The mixture A₄B₃C in a three-dimensional trap, with Gaussian forces

Four bosons A of mass 2, three bosons B of mass 1 and one particle C of mass 1 move in ℝ³, each with p²/2m + ½mx² (ħ = ω = 1). A pair at distance r has V = −0.5 exp(−r²) for AA, V = −exp(−r²) for AB, V = −1.5 exp(−r²) for AC, V = 0 for BB and V = −1.5 exp(−r²) for BC. E is the ground-state energy.

Bounds, including those on the pairs' levels, are rounded outwards (lower ones down, upper ones up); a tiny safety margin can shift even round values. The gap and percentages come from the printed numbers.

The total mass is 8 + 3 + 1 = 12. Post's identity makes H − 3/2 a sum of pair terms ½wp² + ½kr² + V, with k = mm′/12 and w = (m + m′)²/(12mm′). Bazley's projection certifies their levels.
pair | number | k | w | √(wk) | first order | level ≥
AA | 6 | 1/3 | 1/3 | 0.3333 | 0.5000 − 0.1768 | 0.3025
AB | 12 | 1/6 | 3/8 | 0.2500 | 0.3750 − 0.2530 | 0.0279
AC | 4 | 1/6 | 3/8 | 0.2500 | 0.3750 − 0.3795 | −0.2088
BB | 3 | 1/12 | 1/3 | 0.166667 | 0.2500 + 0 | 0.2499
BC | 3 | 1/12 | 1/3 | 0.16667 | 0.2500 − 0.2887 | −0.3002
So E ≥ 1.5 + 6 × 0.3025 + 12 × 0.0279 − 4 × 0.2088 + 3 × 0.2499 − 3 × 0.3002 = 2.6637.

The internal kinetic energy of A₄ and B₃ can be reshared, since any normalized mix of pᵢ − P/N, pⱼ − P′/N′ and two species' relative momentum is conjugate to r, with P and P′ their total momenta. A share s from N bosons of total mass M gives like pairs w = 4s/M, and n unlike pairs √w = Σ√(s(N − 1)²/Mn) + √((M + M′)²/12MM′n). A gives 0.483 (was 2/3) to AA, 0.34 (was 1/4) to AB and 0.177 (was 1/12) to AC; B gives 0.707 (was 2/3) to AB, 0.075 (was 1/4) to BB and 0.218 (was 1/12) to BC (0.57 s to optimize).
pair | w, rounded down | √(wk) | first order | level ≥
AA | 0.483 × 1/2 ≥ 0.24150 | 0.2837 | 0.4256 − 0.1985 | 0.2027
AB | [√(0.34 × 3/32) + √(0.707 × 1/9) + √(121/3456)]² ≥ 0.41722 | 0.263698 | 0.3955 − 0.2410 | 0.0673
AC | [√(0.177 × 9/32) + √(27/128)]² ≥ 0.46566 | 0.2786 | 0.4179 − 0.3435 | −0.1041
BB | 0.075 × 4/3 ≥ 0.10000 | 0.09129 | 0.1369 + 0 | 0.1369
BC | [√(0.218 × 4/9) + √(4/27)]² ≥ 0.48465 | 0.200966 | 0.3014 − 0.2380 | −0.1352
Now E ≥ 1.5 + 6 × 0.2027 + 12 × 0.0673 − 4 × 0.1041 + 3 × 0.1369 − 3 × 0.1352 = 3.1125.

From above take exp(−½Σar²), with a = 0.48 for AA, 0.32 for AB, 0.4 for AC, 0.1 for BB and 0.24 for BC. A pair has ⟨r²⟩ = (3/2)R and ⟨exp(−r²)⟩ = (1 + R)^(−3/2), where R is its resistance in a network of conductances a. Modes within A have stiffness 4 × 0.48 + 3 × 0.32 + 1 × 0.4 = 3.28 and within B have stiffness 4 × 0.32 + 3 × 0.1 + 1 × 0.24 = 1.82. Energies are rounded up.
pair | R | (3/4)a(1/m + 1/m′) | (3/4)kR | ⟨V⟩ | all such pairs
AA | 2/3.28 ≈ 0.6098 | 0.3600 | 0.1525 | −0.2448 | 1.6062
AB | (3/4)/3.28 + (2/3)/1.82 + 1/4.3366 ≈ 0.8256 | 0.3600 | 0.1032 | −0.4054 | 0.6936
AC | (3/4)/3.28 + 1/2.2063 ≈ 0.6819 | 0.4500 | 0.0853 | −0.6876 | −0.6092
BB | 2/1.82 ≈ 1.099 | 0.1500 | 0.0687 | 0 | 0.6561
BC | (2/3)/1.82 + 1/1.8494 ≈ 0.9070 | 0.3600 | 0.0567 | −0.5695 | −0.4584
With the centre of mass, E ≤ 3.3883.

So 3.1125 ≤ E ≤ 3.3883. The gap 0.2758 is 2.6% of the trial state's Σ|⟨V⟩| = 10.8, and resharing closed 62% of Post's. Gaussians of the unrounded widths overshoot the reshared levels by totals of 0.0123 for AA, 0.1144 for AB, 0.0558 for AC, 0.0001 for BB and 0.0695 for BC, leaving 0.0237 for the trial state's extra kinetic energy and rounding. Without the trap this state has internal energy −0.982 or less, so some of the atoms bind by themselves.

Changing only AB gives:
V for AB | A's share to AB | Post | reshared | upper
exp(−r²) | 0.07 | 8.958 | 9.784 | 10.683
−0.5 exp(−r²) | 0.23 | 5.026 | 5.436 | 5.679
−2 exp(−r²) | 0.515 | −3.388 | −2.372 | −2.044